Delsarte–Yudin and Cohn–Woo three-point bounds for 51 particles on the sphere S¹⁰ with the logarithmic repulsion −ln r

N = 51 classical particles lie on the unit sphere in ℝ¹¹, and r is the chord between two. The energy E sums −ln r over all 1275 pairs, and E₀ is its minimum.

Bounds are rounded outwards (lower ones down, upper ones up). The percentages that pairs and triples leave or close come from the printed bounds.

With t = x·y = 1 − r²/2, a pair has f(t) = −½ ln(2 − 2t). The zonal polynomials of S¹⁰ are P₁ = t, P₂ = (11t² − 1)/10, P₃ = (13t³ − 3t)/10, P₄ = (65t⁴ − 26t² + 1)/40, … By the addition theorem, each structure factor S_k = 1 + (2/51) Σ_pairs P_k(t) is a sum of squares. For h = Σ c_k P_k,
E = 1300.5 c₀ − 25.5 h(1) + Σ_pairs (f − h) + 25.5 Σ_(k≥1) c_k S_k,
so E₀ ≥ 1300.5 c₀ − 25.5 h(1) if h ≤ f and c₁, c₂, … ≥ 0.

Where should h touch f? The uniform moments are ⟨t^j⟩ = 0, 1/11, 0, 3/143, … If S₁ to S_m vanished, a particle's 50 partners would have Σ t^j = 51⟨t^j⟩ − 1 = −1, 40/11, −1, 10/143, … up to j = m. Rule m, the Gauss or Radau quadrature for these sums, puts w partners at each root t of a polynomial. As f's derivatives are nonnegative, its Hermite interpolant there is an h ≤ f. Each has c_k ≥ 0, and proves E₀ ≥ 25.5 Σ w f. The last column is the rule's own 1 + Σ w P_(m+1)(t), which no real configuration can make negative. All entries are calculated from the unrounded t and w.
m | polynomial | t (w) | f(t) | lower bound | S_(m+1)
1 | 50t + 1 | −0.020 (50) | −0.3565 | −454.6 | −4.0
2 | (t + 1)(539t − 29) | −1 (3.5), 0.054 (46.5) | −0.6931, −0.3189 | −440.05 | −3.2
3 | 429t² + 110t − 29 | −0.418 (15.67), 0.162 (34.33) | −0.5212, −0.2584 | −434.467 | 0.70
At m = 4 the rule needs w = −1.3 at t = −1. Rule 3 has S₅ = 1.7, S₆ = 1.1, S₇ = 0.65, S₈ = 0.99, S₉ = 1.1, and nothing negative up to k = 16, so by duality those degrees add nothing.

For an explicit h of degree 3, round the nodes to −0.4, −0.4, 0.15, 0.15 (doubled where h is tangent). Calculated unrounded and shown to 6 decimals, f's divided differences are
order 0: −0.51481, −0.51481, −0.265314, −0.265314
order 1: 0.357143, 0.453628, 0.588235
order 2: 0.175428, 0.24474
order 3: 0.126021
h = −0.51481 + 0.357143(t + 0.4) + 0.175428(t + 0.4)² + 0.126021(t + 0.4)²(t − 0.15)
= −0.346909 + 0.502526t + 0.257342t² + 0.126021t³
= −0.323514 + 0.531608 P₁ + 0.233947 P₂ + 0.09694 P₃.
Here f − h = (t + 0.4)²(t − 0.15)² f⁽⁴⁾(ξ)/24 ≥ 0, h(1) = 0.538981 and E₀ ≥ −434.48.

Could real particles follow rule 3? Call its shells A, B. The polynomials ℓ_a = Σ ℓ_ak P_k that are 1 on shell a and 0 on the others are 0.2789 − 1.7248 P₁, 0.7211 + 1.7248 P₁. Sums of their products would be uniform averages, so a pair in shell c, at t, would carry 51 Σ ℓ_ak ℓ_bk P_k(t)/n_k − ℓ_a(1)δ_bc − ℓ_b(1)δ_ac triangles with the other sides a and b, where n_k = 1, 11 counts harmonics. The table uses the unrounded t and ℓ.
ab on c | Gram determinant | count
AA on A | 0.329 | 1.091
AB on A | 0.681 | 13.577
BB on A | 0.751 | 20.755
AA on B | 0.681 | 6.196
AB on B | 0.751 | 9.472
BB on B | 0.93 | 23.86
The counts aren't all integers. About one particle, each of its B partners would see others at azimuthal cosines −0.456 (×9.472), 0.139 (×23.86), so (from the unrounded values) their structure factors on S⁹ would start 0, 0, 0.22, 0.95, 1.61, 0.98.

For three distinct particles x, y, z let u = x·y, v = x·z, p = y·z − uv and q = (1 − u²)(1 − v²). The zonal polynomials of the azimuths about x become Q₀ = 1, Q₁ = p, Q₂ = (10p² − q)/9, Q₃ = (4p³ − pq)/3, Q₄ = (56p⁴ − 24p²q + q²)/33, Q₅ = (224p⁵ − 140p³q + 15pq²)/99, … Averaged over triples, M_k[i, j] = 49⟨u^i v^j Q_k⟩ + ⟨u^(i+j) (1 − u²)^k⟩ is positive semidefinite, by the same addition theorem, and the Gram determinant requires q ≥ p². A semidefinite program adds this up to total degree D, and interval arithmetic verifies its bound.
D | moments | nearest shells t (w) with w > 0.06, uncertified | lower bound | seconds
6 | 22 | −0.42 (15.7), 0.16 (34.3) | no gain | 0.1
8 | 40 | −0.42 (15.7), 0.16 (34.3) | no gain | 0.3
10 | 66 | −0.42 (15.7), 0.16 (34.3) | no gain | 0.5
12 | 101 | −0.42 (15.7), 0.16 (34.3) | no gain | 1.5

The best of 1000 numerical descents has, numerically, 10 kinds of site, with t from −0.651 to 0.330. Its verified energy gives −434.467 ≤ E₀ ≤ −434.198. Random positions average −408.42, so the correlation energy (the amount that the upper bound saves) is 25.78. Pairs alone leave 1.0% of the correlation energy. Triples close 0% of that at D = 6, 0% at D = 8, 0% at D = 10 and 0% at D = 12, leaving 1.0%.